Mean-field theory and entanglement in the transverse-field Ising model on a square

Each site has a spin ½ with Pauli matrices X, Y, Z, and a string is a product of these. Is the lowest energy of a product of single-site states also a lower bound on the lowest eigenvalue E₀?
  H = −2Z₁Z₂ − 2Z₁Z₄ − 2Z₂Z₃ − 2Z₃Z₄ − 3X₁ − 4X₂ − 3X₃ − 4X₄

Bounds are rounded outwards (lower ones down, upper ones up). Percentages come from the rounded numbers as printed.

Such a product, with Bloch vectors (xᵢ, yᵢ, zᵢ), has the energy E = −2z₁z₂ − 2z₁z₄ − 2z₂z₃ − 2z₃z₄ − 3x₁ − 4x₂ − 3x₃ − 4x₄. Each vector has length at most 1, so with one Lagrange multiplier for each site,
  L = 4(x₁² + z₁²) + 5(x₂² + z₂²) + 4(x₃² + z₃²) + 5(x₄² + z₄²) ≤ 18,
and completing the squares gives
  2E + L + 109/10 = (1/4)(4x₁ − 3)² + (1/4)(4x₃ − 3)² + (1/5)(5x₂ − 4)² + (1/5)(5x₄ − 4)² + (2z₁ − z₂ − z₄)² + (−z₂ + 2z₃ − z₄)² + (1/3)(3z₂ − 2z₄)² + (5/3)z₄².
So every product of single-site states, and every mixture of them, has E ≥ −(18 + 109/10)/2 = −14.45.

Now allow entanglement, and start from the state with X₁ = X₂ = X₃ = X₄ = 1. With c = cos θ and s = sin θ, U = exp(iθG/2) has U†PU = cP + i·sPG if P anticommutes with G. Apply U in turn for
  G = Z₂Y₃, c₁ = 24/25, s₁ = 7/25
  G = Y₁Z₂, c₂ = 24/25, s₂ = 7/25
  G = Z₁Y₄, c₃ = 24/25, s₃ = 7/25
  G = Y₃Z₄, c₄ = 24/25, s₄ = 7/25
Only products of the fixed strings have nonzero means in the starting state, so ⟨Z₁Z₂⟩ = s₂ = 7/25, ⟨Z₁Z₄⟩ = s₃ = 7/25, ⟨Z₂Z₃⟩ = s₁c₄ + c₁s₂s₃s₄ = 113232/390625, ⟨Z₃Z₄⟩ = s₁s₂s₃c₄ + c₁s₄ = 113232/390625, ⟨X₁⟩ = c₂c₃ = 576/625, ⟨X₂⟩ = c₁c₂ = 576/625, ⟨X₃⟩ = c₁c₄ − s₁s₂s₃s₄ = 357599/390625, ⟨X₄⟩ = c₃c₄ = 576/625. This gives ⟨H⟩ = −2·(7/25) − 2·(7/25) − 2·(113232/390625) − 2·(113232/390625) − 3·(576/625) − 4·(576/625) − 3·(357599/390625) − 4·(576/625) ≤ −15.1634. That is 4.9% deeper than the bound on products. So mean-field theory gives no lower bound, and every ground state is entangled.

On any set of mutually anticommuting strings P, Σ⟨P⟩² ≤ 1, because the operator Σ⟨P⟩P has the mean Σ⟨P⟩² and squares to that same number. These inequalities can be added with weights. The weighted sets
  5 × {Z₁Z₂, X₁}
  1 × {Z₁Z₂, X₂}
  6 × {Z₂Z₃, X₂}
  6 × {Z₁Z₄, X₄}
  5 × {Z₃Z₄, X₃}
  1 × {Z₃Z₄, X₄}
add up to 6⟨Z₁Z₂⟩² + 6⟨Z₁Z₄⟩² + 6⟨Z₂Z₃⟩² + 6⟨Z₃Z₄⟩² + 5⟨X₁⟩² + 7⟨X₂⟩² + 5⟨X₃⟩² + 7⟨X₄⟩² ≤ 24. By Cauchy–Schwarz, with each squared coupling divided by its coefficient in that sum,
  ⟨H⟩² ≤ 24·(4/6 + 4/6 + 4/6 + 4/6 + 9/5 + 16/7 + 9/5 + 16/7) = 9104/35,
so all states have ⟨H⟩ ≥ −16.1281.

Hence −16.1281 ≤ E₀ ≤ −15.1634, a gap of 6.4% of the trial energy's depth below the spectrum's mean (at 0). Numerically (uncertified) E₀ ≈ −15.2707, so the lower bound has 89% of the slack.